Four strictly correlated electrons in a dot of 16 squares

In the continuous plane, the density ρ is constant on unit squares, listed with their lowest corners: A (0,0) 0.1, B (1,0) 0.1, C (0,1) 0.1, D (1,1) 0.2, E (2,1) 0.2, F (3,1) 0.2, G (0,2) 0.2, H (1,2) 0.2, J (2,2) 0.2, K (3,2) 0.2, L (0,3) 0.3, M (1,3) 0.3, P (2,3) 0.3, Q (2,4) 0.4, R (1,5) 0.5, Y (2,5) 0.5. Pairs at distance d repel with w = 1/d. V is the least mean repulsion of any plan, a joint distribution of the 4 positions with density ρ.

Bounds on V are rounded outwards (lower ones down, upper ones up). Gaps come from the printed numbers.

With ∫rρ = (7.7, 13.6) and ∫r²ρ ≈ 74.67, the mean d² of a pair is at most (2/3)(74.67 − 244.25/4) ≈ 9.07, which would need a fixed centre of mass. As w is falling and convex in d², V ≥ 1.992.

A plan on cell centres becomes a continuous one, with the same distances, when all particles slide together across their cells. This one gives V ≤ 2.414:
probability | cells | d² | repulsion, rounded
0.1 | AJMY | 8, 10, 29, 2, 9, 5 | 0.354 + 0.316 + 0.186 + 0.707 + 0.333 + 0.447 = 2.343
0.1 | BKMR | 8, 9, 25, 5, 13, 4 | 0.354 + 0.333 + 0.200 + 0.447 + 0.277 + 0.500 = 2.111
0.1 | CKMY | 10, 5, 20, 5, 10, 5 | 0.316 + 0.447 + 0.224 + 0.447 + 0.316 + 0.447 = 2.197
0.2 | DLPY | 5, 5, 17, 4, 8, 4 | 0.447 + 0.447 + 0.243 + 0.500 + 0.354 + 0.500 = 2.491
0.1 | EGQR | 5, 9, 17, 8, 10, 2 | 0.447 + 0.333 + 0.243 + 0.354 + 0.316 + 0.707 = 2.400
0.1 | ELPY | 8, 4, 16, 4, 8, 4 | 0.354 + 0.500 + 0.250 + 0.500 + 0.354 + 0.500 = 2.458
0.2 | FHQR | 5, 10, 20, 5, 9, 2 | 0.447 + 0.316 + 0.224 + 0.447 + 0.333 + 0.707 = 2.474
0.1 | GJQR | 4, 8, 10, 4, 10, 2 | 0.500 + 0.354 + 0.316 + 0.500 + 0.316 + 0.707 = 2.693

For a lower bound, take any plan and round each coordinate up or down at random, independently and without bias, to a mesh of spacing h. That adds a variance of h²/6 on average, so if w″ ≤ κ the repulsion rises by at most κh²/6 for each pair and axis, or 2κh² in all. Lowering 1/d to (3c² − d²)/(2c³) for d < c makes κ = 2/c³. Whatever the plan, each cell's weight goes equally to its corners, giving node occupations m. So for any potential u on the nodes, the rounded plan costs at least the mesh bound, Σmu + min(repulsion − Σu), minimized over all their configurations. For h = 1 and c = 2.6, with an optimal u rounded:
y = 0, x = 0, 1, 2: m = 0.025, 0.05, 0.025; u = 0, 0.084, 0.121
y = 1, x = 0, 1, 2, 3, 4: m = 0.05, 0.125, 0.125, 0.1, 0.05; u = 0.156, 0.291, 0.356, 0.281, 0.146
y = 2, x = 0, 1, 2, 3, 4: m = 0.075, 0.175, 0.2, 0.2, 0.1; u = 0.301, 0.509, 0.583, 0.5, 0.292
y = 3, x = 0, 1, 2, 3, 4: m = 0.125, 0.25, 0.25, 0.175, 0.05; u = 0.406, 0.629, 0.721, 0.614, 0.38
y = 4, x = 0, 1, 2, 3: m = 0.075, 0.15, 0.25, 0.175; u = 0.398, 0.644, 0.734, 0.622
y = 5, x = 1, 2, 3: m = 0.125, 0.35, 0.225; u = 0.485, 0.57, 0.497
y = 6, x = 1, 2, 3: m = 0.125, 0.25, 0.125; u = 0.305, 0.358, 0.288
Rounded down, Σmu is 1.9578 and the minimum is 0.1553, with particles at (2, 1), (0, 4), (3, 4) and (3, 4).

Finer meshes, with upper bounds from sliding plans across cells of side h (the best of which stands for V in gap/V), give
h | nodes | c | mesh bound | 2κh², rounded up | V ≥ | V ≤ | gap/V | time
1 | 28 | 2.6 | 2.113 | 0.228 | 1.885 | 2.414 | 23% | 0.08 s
1/2 | 87 | 2.2 | 2.237 | 0.094 | 2.143 | 2.343 | 8.5% | 2 s

Averages over the finest plan (uncertified):
one electron in | the others' centre | nearest neighbour
A, around (0.5, 0.5) | (2.2, 3.7) | 2.9
B, around (1.5, 0.5) | (1.9, 4.1) | 2.6
C, around (0.5, 1.5) | (2.3, 4.1) | 2.3
D, around (1.5, 1.5) | (2.1, 4.2) | 2.1
E, around (2.5, 1.5) | (1.7, 4.2) | 2.2
F, around (3.5, 1.5) | (1.6, 4.0) | 2.5
G, around (0.5, 2.5) | (2.5, 3.6) | 2.2
H, around (1.5, 2.5) | (2.2, 3.8) | 2.2
J, around (2.5, 2.5) | (1.6, 3.8) | 2.1
K, around (3.5, 2.5) | (1.5, 3.4) | 2.2
L, around (0.5, 3.5) | (2.3, 3.5) | 2.1
M, around (1.5, 3.5) | (2.1, 3.2) | 2.0
P, around (2.5, 3.5) | (1.7, 3.3) | 2.0
Q, around (2.5, 4.5) | (1.8, 3.2) | 1.8
R, around (1.5, 5.5) | (2.1, 2.8) | 1.7
Y, around (2.5, 5.5) | (1.7, 2.7) | 2.0